Grand potential of free fermions on the sodalite net with two types of bond at T = 1

The infinite sodalite net has sites A to F in each cell (r₁,r₂,r₃). With a bare letter meaning cell 0, the bonds of type 1 are the translates of A–D(1,0,0), A–E(0,0,−1), B–D, B–F(0,0,−1), C–E and C–F(1,0,0); those of type 2 are the translates of A–B, A–C, B–C(0,1,0), D–E(0,1,0), D–F and E–F. Spinless fermions hop with the one-particle matrix h, whose elements are −2 on type 1 and −1 on type 2, with site energies 1 on A and −1 on B, C, D, E, F measured from the chemical potential. With Boltzmann's constant 1, bound W = −1/3 − T ln 2 − Ω, where Ω is the grand potential per site.

Bounds are rounded outwards (lower ones down, upper ones up), and the gaps between them come from the printed numbers.

Over h's eigenvalues ε, Ω = ⟨ε⟩/2 − T⟨ln 2cosh(ε/2T)⟩. So W is the mean of g(x) = ln cosh((1/2)√x) over the spectrum of x = h². As a sum of T ln(1 + x/ν²) over Matsubara frequencies ν, g has derivatives of alternating sign. The largest absolute row sum of h is 7, so x ≤ 49.

Summing the squares in a row of hᵏ gives the diagonal of h²ᵏ.
At A, h²: 2×2² + 3×1² = 11; h⁴: 11² + 4×4² + 4×2² + 2×1² = 203; h⁶: 2×36² + 2×24² + 16² + 11² + 4×8² + 17×4² + 4×2² + 4×1² = 4669.
At B and C, h²: 2×2² + 3×1² = 11; h⁴: 11² + 6×4² + 5×2² + 2×1² = 239.
At D and E, h²: 2×2² + 3×1² = 11; h⁴: 11² + 5×4² + 6×2² + 2×1² = 227.
At F, h²: 2×2² + 3×1² = 11; h⁴: 11² + 6×4² + 6×2² + 2×1² = 243.

For k = 0, 1, …, the moments mₖ = ⟨xᵏ⟩ begin 1, 11, 689/3, 6041, 179939, 17415503/3, 594193823/3, 21128936533/3. The means of (49 − x)xᵏ begin 38, 928/3, 15638/3, 116070, 9035530/3, 86388608.

A Gauss, Radau or Lobatto rule replaces the spectrum by a few weighted nodes with the same moments up to order K, fixing none, one or both ends of x's range as nodes. The others are the roots of a polynomial that is orthogonal under the weight which vanishes at those ends. The rule integrates a Hermite interpolant of g, whose remainder has one sign, so rules with a node at 0 give lower bounds and the others upper bounds.
K = 1: Lobatto gives (38/49) g(0) + (11/49) g(49), so W ≥ 0.630.
   Gauss gives g(11), so W ≤ 1.001.
K = 2: Radau gives (326/689) g(0) + (363/689) g(689/33), so W ≥ 0.843.
   Radau gives 0.9300 g(464/57) + (163/2329) g(49) ≈ 0.734 + 0.197, so W ≤ 0.931.
K = 3: Lobatto gives 0.4009 g(0) + 0.5710 g(7819/464) + 0.02812 g(49) ≈ 0 + 0.7855 + 0.0790, so W ≥ 0.864.
   Gauss, from the roots of 489x² − 15816x + 61669, gives 0.7222 g(4.535) + 0.2778 g(27.81) ≈ 0.350 + 0.541, so W ≤ 0.891.
K = 4: Radau, from the roots of 61669x² − 2663607x + 21745392, gives 0.3039 g(0) + 0.53706 g(10.930) + 0.1590 g(32.26) ≈ 0 + 0.5348 + 0.3419, so W ≥ 0.8767.
   Radau, from the roots of 230387x² − 6295969x + 19647959, gives 0.6479 g(3.593) + 0.3396 g(23.73) + 0.01250 g(49) ≈ 0.2557 + 0.5944 + 0.0351, so W ≤ 0.8852.

Gaps are relative to the last row's midpoint, W ≈ 0.881, and some odd K are skipped.
K | W ≥ | W ≤ | gap/W
5 | 0.8788 | 0.8818 | 0.34%
6 | 0.88012 | 0.88112 | 0.11%
7 | 0.88037 | 0.88074 | 0.042%
8 | 0.88052 | 0.88066 | 0.016%
10 | 0.880562 | 0.880580 | 0.0020%
12 | 0.8805681 | 0.8805706 | 0.00028%
14 | 0.88056908 | 0.88056943 | 4.0×10⁻⁵%
These rules and 14 exact moments took 1 s. The high-temperature series begins 11/8 − 689/576 + 6041/2880 − 3058963/645120 ≈ −2.465, with growing terms from the second on. At K = 8, knowing only x ≤ 98 gives W ≤ 0.88070, and having no ceiling W ≤ 0.88074, which multiply the gap by 1.3 and 1.6.

The derivatives of ½√x tanh(√x/2T) and of √x alternate too. At K = 14, the first gives the energy −1.6248599 ≤ ⟨H − μN⟩ ≤ −1.6248553 per site, hence for the entropy s = (⟨H − μN⟩ − Ω)/T, 0.2821896 ≤ s ≤ 0.2821947. The second gives −1.775 ≤ Ω ≤ −1.756 at T = 0.